Bound states of a network with four attractive vertices and three leads

The wires are AB, BC, BD, DE, EF, EH, FG, GI, HJ, HK, JL, JM, LM of length 1. Half-infinite leads start at B, G and L. A continuous ψ has the energy ∫ψ′² + Σαψ(vertex)², with α = −1 at D, E and F; α = −1/2 at H; α = 0 at A, B, G, I, J, K and L; α = 1 at C and M. Count the levels λ = −κ² below the continuum, and bound them.

Bounds on λ and κ are rounded outwards (lower ones down, upper ones up), and for the supersolution κ coth κℓ is rounded down and κ/sinh κℓ up. Percentages and factors come from the printed bounds, and are rounded up.

For given vertex values, named after the vertices, the least energy is approached with ψ linear on the wires and nearly constant on the leads:

A² + 3B² + 2C² + D² + 2E² + F² + 2G² + 5H²/2 + I² + 3J² + K² + 2L² + 3M² − 2AB − 2BC − 2BD − 2DE − 2EF − 2EH − 2FG − 2GI − 2HJ − 2HK − 2JL − 2JM − 2LM
= (A − B)² + 2(C − B/2)² + (3/2)(B − 2D/3)² + (1/3)(D − 3E)² + (I − G)² + (G − F)² + (K − H)² − (E + F + H)² + (F + H)² + (3/2)(H − 2J/3)² + (7/3)(J − 3L/7 − 3M/7)² + (11/7)(L − 10M/11)² + (14/11)M².

With one negative square, there is exactly one negative level.

Cutting every wire at its midpoint lowers all levels, and forcing ψ = 0 at a vertex's neighbours raises the lowest. Either way, each attractive vertex is left at the centre of a star, whose κ solves one equation.

vertex | cut star | pinned star
D, F | κ[2 tanh(κ/2)] = 1, κ ≤ 1.044 | unbound: Σ1/ℓ = 2 ≥ 1
E | κ[3 tanh(κ/2)] = 1, κ ≤ 0.84 | unbound: Σ1/ℓ = 3 ≥ 1
H | κ[3 tanh(κ/2)] = 1/2, κ ≤ 0.586 | unbound: Σ1/ℓ = 3 ≥ 1/2

So λ₁ ≥ −1.09. No pinned star binds, though the network does.

For given vertex values, the least energy plus κ²∫ψ² is a quadratic form. Its matrix Q has the diagonal α + κ×(leads) + Σκ coth κℓ and the off-diagonals −κ/sinh κℓ. At κ = 0.65, (κ coth κℓ, κ/sinh κℓ) is (1.137, 0.933) for ℓ = 1. Rounded down and applied to (26, 31, 14, 94, 97, 104, 45, 51, 37, 19, 42, 9, 8), Q gives

A: 1.137×26 − 0.933×31 = 0.639
B: 4.061×31 − 0.933×(26 + 14 + 94) = 0.869
C: 2.137×14 − 0.933×31 = 0.995
D: 1.274×94 − 0.933×(31 + 97) = 0.332
E: 2.411×97 − 0.933×(94 + 104 + 51) = 1.55
F: 1.274×104 − 0.933×(97 + 45) = 0.01
G: 2.924×45 − 0.933×(104 + 37) = 0.027
H: 2.911×51 − 0.933×(97 + 19 + 42) = 1.047
I: 1.137×37 − 0.933×45 = 0.084
J: 3.411×19 − 0.933×(51 + 9 + 8) = 1.365
K: 1.137×42 − 0.933×51 = 0.171
L: 2.924×9 − 0.933×(19 + 8) = 1.125
M: 3.274×8 − 0.933×(19 + 9) = 0.068

Such a positive vector with no negative row (a supersolution) makes Q positive semidefinite, so λ₁ ≥ −0.4225. In general Q has one negative pivot for each level below −κ². Take the pivots from A to M.

At κ = 0.644 they are 1.13, 3.28, 1.87, 0.965, 1.50, 0.687, 1.64, 1.45, 0.464, 2.62, 0.118, 1.92, 0.347, and at 0.643 the negative one is M's −0.69, so −0.4148 ≤ λ₁ ≤ −0.4134.

Against that upper bound, κ² of the deepest cut star overstates the binding energy by at most a factor of 2.7, and the supersolution, with κ set just above the numerical ground state's, overstates it by at most 2.3%.

With R the inverse of the zero-energy form's matrix, changing one α by −1/Rᵥᵥ makes that form singular, and a level passes through zero.

vertex | α | Rᵥᵥ | the count becomes
A | 0 | 3 | 2 for α < −1/3
B | 0 | 2 | 2 for α < −1/2
C | 1 | 1 | 2 for α < 0
D | −1 | 3 | 2 for α < −4/3
E | −1 | 0 | 1 for every α
F | −1 | 15/7 | 2 for α < −22/15 ≈ −1.47
G | 0 | 22/7 | 2 for α < −7/22 ≈ −0.318
H | −1/2 | 8/7 | 2 for α < −11/8 ≈ −1.38
I | 0 | 29/7 | 2 for α < −7/29 ≈ −0.241
J | 0 | 15/14 | 2 for α < −14/15 ≈ −0.933
K | 0 | 15/7 | 2 for α < −7/15 ≈ −0.467
L | 0 | 9/7 | 2 for α < −7/9 ≈ −0.778
M | 1 | 11/14 | 2 for α < −3/11 ≈ −0.273